Choosing moments to bound the energy of a seven-site piece of the square lattice in the Hubbard model

The sites, with one orbital each, lie on a square grid:

     1
 2   3   4
     5   6   7

The seven nearest-neighbour bonds are 2–3–4, 5–6–7, 1–3, 3–5 and 4–6. The Hamiltonian is H = −Σ tᵢⱼhᵢⱼ + U Σ nᵢ↑nᵢ↓, where hᵢⱼ = Σσ (c†ᵢσ cⱼσ + h.c.) hops along a bond. The hopping tᵢⱼ is −0.2 on the diagonals 1–2, 1–4, 2–5, 3–6, 4–5 and 4–7, and 1 on the other bonds, with U = 3.

E₀ is the lowest energy of this finite lattice model with four electrons. Which of 10 families of constraints raise a lower bound on it most cheaply?

Bounds are rounded outwards (lower ones down, upper ones up), and in the table of candidates, shares between 1.5% and 2% are rounded down. Unless stated otherwise, gaps and percentages come from the printed numbers.

The one-electron levels are −2.062, −1.264, −0.416, −0.123, 0.039, 1.162 and 2.663, so four free electrons close a shell below a gap of 0.848, at a total of −6.65. With the interaction, the best determinant found, which breaks spin symmetry with |n↑ − n↓| up to 0.54, gives E₀ ≤ −4.6800, and a Lanczos vector of spin 0 over 441 determinants gives E₀ ≤ −5.1678. Their difference, 0.4878, serves as the correlation energy.

A ground state makes the matrix ⟨A†B⟩ positive semidefinite for A, B in any list of operators, and has ⟨A†(Σnᵢ − 4)⟩ = 0, so the least ⟨H⟩ under these conditions is a lower bound. The first list has 1, cᵢσ, nᵢ, nᵢ↑nᵢ↓, cᵢ↑cᵢ↓, the spins Sᵢ and their adjoints. Averaging over spin rotations leaves 161 unknown moments, and the bound is −6.6301. No state has the optimal moments found. They make site 3 empty, single and double with probabilities p₀ = 0.000, p₁ = 1.000 and p₂ = 0.000, for which Cauchy–Schwarz limits √(⟨h₁₃⟩² + ⟨h₂₃⟩² + ⟨h₃₄⟩² + ⟨h₃₅⟩²) to √(8p₁)(√p₀ + √p₂) = 0.00, yet they have √(1.100² + 1.136² + 0.872² + 0.725²) = 1.95.

At site 1 the equations of motion are
  [c₁↑, H] = 0.2c₂↑ − c₃↑ + 0.2c₄↑ + 3n₁↓c₁↑,
  [n₁↓c₁↑, H] = 3n₁↓c₁↑ + 0.2(n₁↓c₂↑ − S⁻₁c₂↓ + c†₂↓c₁↑c₁↓) − (n₁↓c₃↑ − S⁻₁c₃↓ + c†₃↓c₁↑c₁↓) + 0.2(n₁↓c₄↑ − S⁻₁c₄↓ + c†₄↓c₁↑c₁↓).
They suggest some of these 10 candidates, each taken together with adjoints, spin-rotated images and i ↔ j:
- Hubbard operators: nᵢ↓cᵢ↑ on the 7 sites
- bond hops: c†ᵢσ cⱼσ′ on the 7 nearest-neighbour bonds
- bond pairs: cᵢσ cⱼσ′ on the 7 nearest-neighbour bonds
- spin-dressed electrons: Sᶻᵢcⱼ↑ + S⁻ᵢcⱼ↓ on the 7 nearest-neighbour bonds
- pair-dressed holes: c†ⱼ↓cᵢ↑cᵢ↓ on the 7 nearest-neighbour bonds
- spin-3/2 operators: S⁺ᵢcⱼ↓ on the 7 nearest-neighbour bonds
- distant hops: c†ᵢσ cₖσ′ on the 9 pairs i, k two bonds apart
- two-site density matrices: ρ ⪰ 0 on the 7 nearest-neighbour bonds
- three-site density matrices: ρ ⪰ 0 on the 11 connected triples
- stationarity conditions: ⟨[H, A†B]⟩ = 0, true of any eigenstate, for A and B of the form cᵢ↑ or nᵢ↓cᵢ↑

Each round tries every candidate left. The table gives the share of the remaining gap that it closes, and in brackets the moments that it adds. Of those that close at least 2% and a third of the round's largest share, the best per added moment is kept. A row ends when its family is kept. We stop after six rounds. Figures for sets whose bounds aren't printed use unrounded values.

candidate | round 1 | round 2 | round 3 | round 4 | round 5 | round 6
Hubbard operators | 77% (63) | 65% (42)
bond hops | 59% (190) | 38% (176) | 13% (176) | 0.4% (143) | 1% (121) | 2% (77)
bond pairs | 18% (91) | 6% (77) | 1.9% (77) | 0% (66) | 3% (33) | 1% (33)
spin-dressed electrons | 0% (164) | 24% (143) | 74% (213)
pair-dressed holes | 51% (146) | 31% (132) | 15% (202) | 20% (289)
spin-3/2 operators | 0% (131) | 0% (117) | 0% (117) | 5% (36) | 2% (36) | 0.3% (36)
distant hops | <0.1% (238) | 7% (238) | 4% (220) | 1% (189) | 1% (178) | 0% (178)
two-site density matrices | 40% (21)
three-site density matrices | 73% (796) | 55% (775) | 51% (748) | 38% (627) | 43% (506)
stationarity conditions | 0% (84) | 1% (77) | 22% (62) | 5% (62) | 8% (60) | 4% (48)

round | added | moments | largest block | seconds for the kept set | E₀ ≥ | gap/correlation energy
1 | two-site density matrices | 182 | 14 | 0.09 | −6.0434 | 179%
2 | Hubbard operators | 224 | 14 | 0.1 | −5.4755 | 63%
3 | spin-dressed electrons | 437 | 28 | 0.2 | −5.2492 | 17%
4 | pair-dressed holes | 726 | 42 | 0.4 | −5.2333 | 13%
5 | three-site density matrices | 1232 | 42 | 1.7 | −5.2053 | 7.7%
6 | stationarity conditions | 1280 | 42 | 1.8 | −5.2039 | 7.4%

The spin-dressed electrons work together with the two-site density matrices: they raise the bound by under 0.001 in round 1, but by 0.207 in round 2. Once the spin-dressed electrons are in, the gain from three-site density matrices falls from 0.158 to 0.031. Leaving one family out of the final set multiplies its gap by 1.00 (two-site density matrices), 2.2 (Hubbard operators), 2.4 (spin-dressed electrons), 1.32 (pair-dressed holes), 1.68 (three-site density matrices) and 1.04 (stationarity conditions).

Here are some uncertified moments of the optima found, beside the trial state's. Some spin correlations are left out.

moment | round 1 | round 2 | round 6 | trial state
⟨n₁⟩ | 0.403 | 0.462 | 0.445 | 0.446
⟨n₂⟩ | 0.415 | 0.457 | 0.473 | 0.479
⟨n₃⟩ | 0.840 | 0.765 | 0.811 | 0.823
⟨n₄⟩ | 0.541 | 0.589 | 0.451 | 0.428
⟨n₅⟩ | 0.509 | 0.563 | 0.501 | 0.496
⟨n₁↑n₁↓⟩ | 0.003 | 0.005 | 0.006 | 0.008
⟨n₂↑n₂↓⟩ | 0.004 | 0.005 | 0.008 | 0.010
⟨n₃↑n₃↓⟩ | 0.036 | 0.054 | 0.116 | 0.122
⟨n₄↑n₄↓⟩ | 0.001 | 0.014 | 0.012 | 0.013
⟨n₅↑n₅↓⟩ | 0.004 | 0.016 | 0.018 | 0.019
⟨h₁₃⟩ | 0.977 | 0.887 | 1.014 | 1.042
⟨h₂₃⟩ | 0.983 | 0.926 | 1.026 | 1.054
⟨h₃₄⟩ | 0.950 | 0.809 | 0.821 | 0.826
⟨h₃₅⟩ | 0.839 | 0.710 | 0.655 | 0.638
⟨h₄₆⟩ | 0.995 | 0.802 | 0.821 | 0.813
⟨S₁·S₃⟩ | – | – | −0.125 | −0.138
⟨S₂·S₃⟩ | – | – | −0.135 | −0.147
⟨S₃·S₄⟩ | – | – | −0.088 | −0.085
⟨S₃·S₅⟩ | – | – | −0.051 | −0.045

The mean occupations per one-electron orbital, each rounded on its own, are:

level | round 1 | round 2 | round 6 | trial state
−2.062 | 1.935 | 1.861 | 1.896 | 1.902
−1.264 | 1.926 | 1.437 | 1.752 | 1.799
−0.416 | 0.009 | 0.666 | 0.151 | 0.067
−0.123 | 0.046 | 0.001 | 0.057 | 0.060
0.039 | 0.008 | 0.001 | 0.032 | 0.055
1.162 | 0.068 | 0.020 | 0.085 | 0.083
2.663 | 0.010 | 0.013 | 0.028 | 0.033

With the multipliers checked in interval arithmetic, the families kept give −5.2039 ≤ E₀ ≤ −5.1678. For other values of U, here is the bracket with the first list and Hubbard operators, and the share of it that one more family closes.

U | −8 | −2 | 1 | 2 | 4 | 8 | 16
E₀ ≤ | −17.974 | −8.580 | −5.994 | −5.513 | −4.918 | −4.402 | −4.114
E₀ ≥ | −18.311 | −8.706 | −6.046 | −5.693 | −5.433 | −5.308 | −5.226
bond hops | 2% | 3% | 10% | 11% | 17% | 16% | 12%
bond pairs | 0% | 0% | 0% | 0% | 0% | 0% | 0%
spin-dressed electrons | 23% | 39% | 66% | 69% | 74% | 72% | 71%
pair-dressed holes | 25% | 18% | 27% | 22% | 17% | 7% | 3%
spin-3/2 operators | 0% | 0% | 0% | 0% | 0% | 0% | 0%
distant hops | 0% | 0% | 0.2% | 2% | 5% | 3% | 2%
two-site density matrices | 7% | 4% | 12% | 11% | 9% | 5% | 4%
three-site density matrices | 40% | 40% | 51% | 55% | 58% | 55% | 48%
stationarity conditions | 6% | 7% | 16% | 20% | 27% | 22% | 15%